Bounds on the spin states of a linear bridge between formally t₂g³ and t₂g⁵ ions

The cluster has eight orbitals and 12 electrons, with model parameters in eV:
- ion A: orbitals xz, yz and xy at ε = −5, with xy raised by 1; U = 3, J = 0.5
- ligand L: orbitals x and y at ε = 0; no interaction
- ion B: orbitals xz, yz and xy at ε = −8.5, with xy raised by 1; U = 3, J = 0.5
Each atom has Σ εᵢnᵢ + U Σ nᵢ↑nᵢ↓, plus Kanamori's (U − 5J/2)nᵢnⱼ − 2J Sᵢ·Sⱼ + J(c†ᵢ↑c†ᵢ↓cⱼ↓cⱼ↑ + h.c.) for each pair of its orbitals. The hopping −t Σσ (c†ᵢσ cⱼσ + h.c.) has t = 0.6 for A(xz)–L(x), A(yz)–L(y), B(xz)–L(x) and B(yz)–L(y).

E(S) is this finite model's lowest energy with total spin S, measured from −31 eV, the rounded minimum without hopping. Which spin is lowest, and how much of the Hilbert space does a proof need?

Bounds are rounded outwards (lower ones down, upper ones up, after a tiny safety margin that can shift even round values). Unless stated otherwise, differences and percentages come from the printed numbers, and those marked ≤ are rounded up.

Write n(s) for an atom with n electrons and spin s. The atomic multiplets used below are
- A: 3(3/2) at −9.5; 3(1/2) at −8; 4(1) at −7.5; 4(0) at −6.5; 5(1/2) at −4
- L: 0 for any filling
- B: 3(3/2) at −20; 3(1/2) at −18.5; 4(1) at −21.5; 4(0) at −20.5; 5(1/2) at −21.5

Sort the states of spin S into classes by the multiplet on each atom. If a state's parts have lengths xₖ, then ⟨H⟩ ≥ Σ fₖxₖ² − 2Σ τₖₗxₖxₗ, where fₖ is class k's atomic energy and τₖₗ, for l < k, is the norm of the hopping between two classes. So this comparison matrix's lowest eigenvalue bounds E(S) from below. H also conserves the parity of the electron count in each of {A(xz), L(x), B(xz)}, {A(yz), L(y), B(yz)}, A(xy) and B(xy), so each parity sector can have its own matrix, and E(S) is at least the least of their bounds. Numerically a lowest state lies in (odd, odd, odd, odd) for S = 1 and 2. There the matrix has 13 classes for S = 1 and six classes for S = 2.

class | A L B | f | τ to earlier rows, S = 1 | τ to earlier rows, S = 2 | x² at the bound, S = 2 | true weight
1 | 3(3/2) 4(0) 5(1/2) | 0 | – | – | 0.843 | 0.843
2 | 3(1/2) 4(0) 5(1/2) | 1.5 | – | no such state | – | –
3 | 4(1) 3(1/2) 5(1/2) | 2 | 0.849 to 1, 0.735 to 2 | 0.849 to 1 | 0.143 | 0.143
4 | 4(1) 4(0) 4(1) | 2 | 0.600 to 3 | 0.600 to 3 | 0.010 | 0.010
5 | 4(0) 3(1/2) 5(1/2) | 3 | 0.735 to 2 | no such state | – | –
6 | 4(0) 4(0) 4(1) | 3 | 0.600 to 5 | no such state | – | –
7 | 4(1) 4(0) 4(0) | 3 | 0.600 to 3 | no such state | – | –
8 | 5(1/2) 2(0) 5(1/2) | 5.5 | 0.735 to 3, 0.424 to 5 | no such state | – | –
9 | 5(1/2) 2(1) 5(1/2) | 5.5 | 0.849 to 3, 0.735 to 5 | 0.849 to 3 | 0.004 | 0.004
10 | 5(1/2) 3(1/2) 4(1) | 5.5 | 0.600 to 4, 0.600 to 6, 0.735 to 8, 0.849 to 9 | 0.600 to 4, 0.849 to 9 | 0.0004 | 0.0004
11 | 5(1/2) 3(1/2) 4(0) | 6.5 | 0.600 to 7, 0.424 to 8, 0.735 to 9 | no such state | – | –
12 | 5(1/2) 4(0) 3(3/2) | 7 | 0.849 to 10 | 0.849 to 10 | <10⁻⁵ | <10⁻⁵
13 | 5(1/2) 4(0) 3(1/2) | 8.5 | 0.735 to 10, 0.735 to 11 | no such state | – | –

With their entries unrounded, the matrices' lowest eigenvalues are at least −0.44937 and −0.34963. Next, keep all states below a cut in f. Alone they give an upper bound. Keeping their coupling to the rest, whose own block is replaced by floors from its comparison matrix, gives a lower bound. For S = 2 the cuts keep 1, 13, 40 and 65 of 70 states. The last row is a verified diagonalization, and the others took 0.9 s in all.

method | E(1) | E(2)
classes by charge alone | ≥ −0.7218 | ≥ −0.5138
classes by multiplet | ≥ −0.4968 | ≥ −0.3497
classes by multiplet and parity | ≥ −0.4494 | ≥ −0.3497
cut at 1 eV | [−0.450, 0.001] | [−0.350, 0.001]
cut at 3 eV | [−0.422, −0.318] | [−0.3497, −0.3308]
cut at 6 eV | [−0.3448, −0.3440] | [−0.3497, −0.3495]
cut at 10 eV | [−0.3448, −0.3447] | [−0.3497, −0.3496]
all states | [−0.34478, −0.34477] | [−0.34963, −0.34962]

For S = 2 the multiplet bound in the sector shown is tight to 10⁻⁶ eV before rounding. The ground state is a quintet, as the same diagonalization puts the spins not shown at or above 0.631 eV, and the triplet is 4.84 to 4.86 meV higher. Given its upper bound, the rows down to the cut at 6 eV already exclude the other spin shown. Comparing the bounds by multiplet and parity with each other would wrongly favour S = 1.

With every hopping scaled, the bound by multiplet and parity and a numerical eigenvector give these brackets.

factor | E(1) | E(2) | width/|E(2)|
0.25 | [−0.02288, −0.02243] | [−0.02247, −0.02246] | ≤0.05%
0.5 | [−0.0961, −0.0890] | [−0.08942, −0.08941] | ≤0.02%
1.5 | [−1.240, −0.738] | [−0.75485, −0.75484] | ≤0.01%
2 | [−2.735, −1.236] | [−1.26949, −1.26948] | ≤0.01%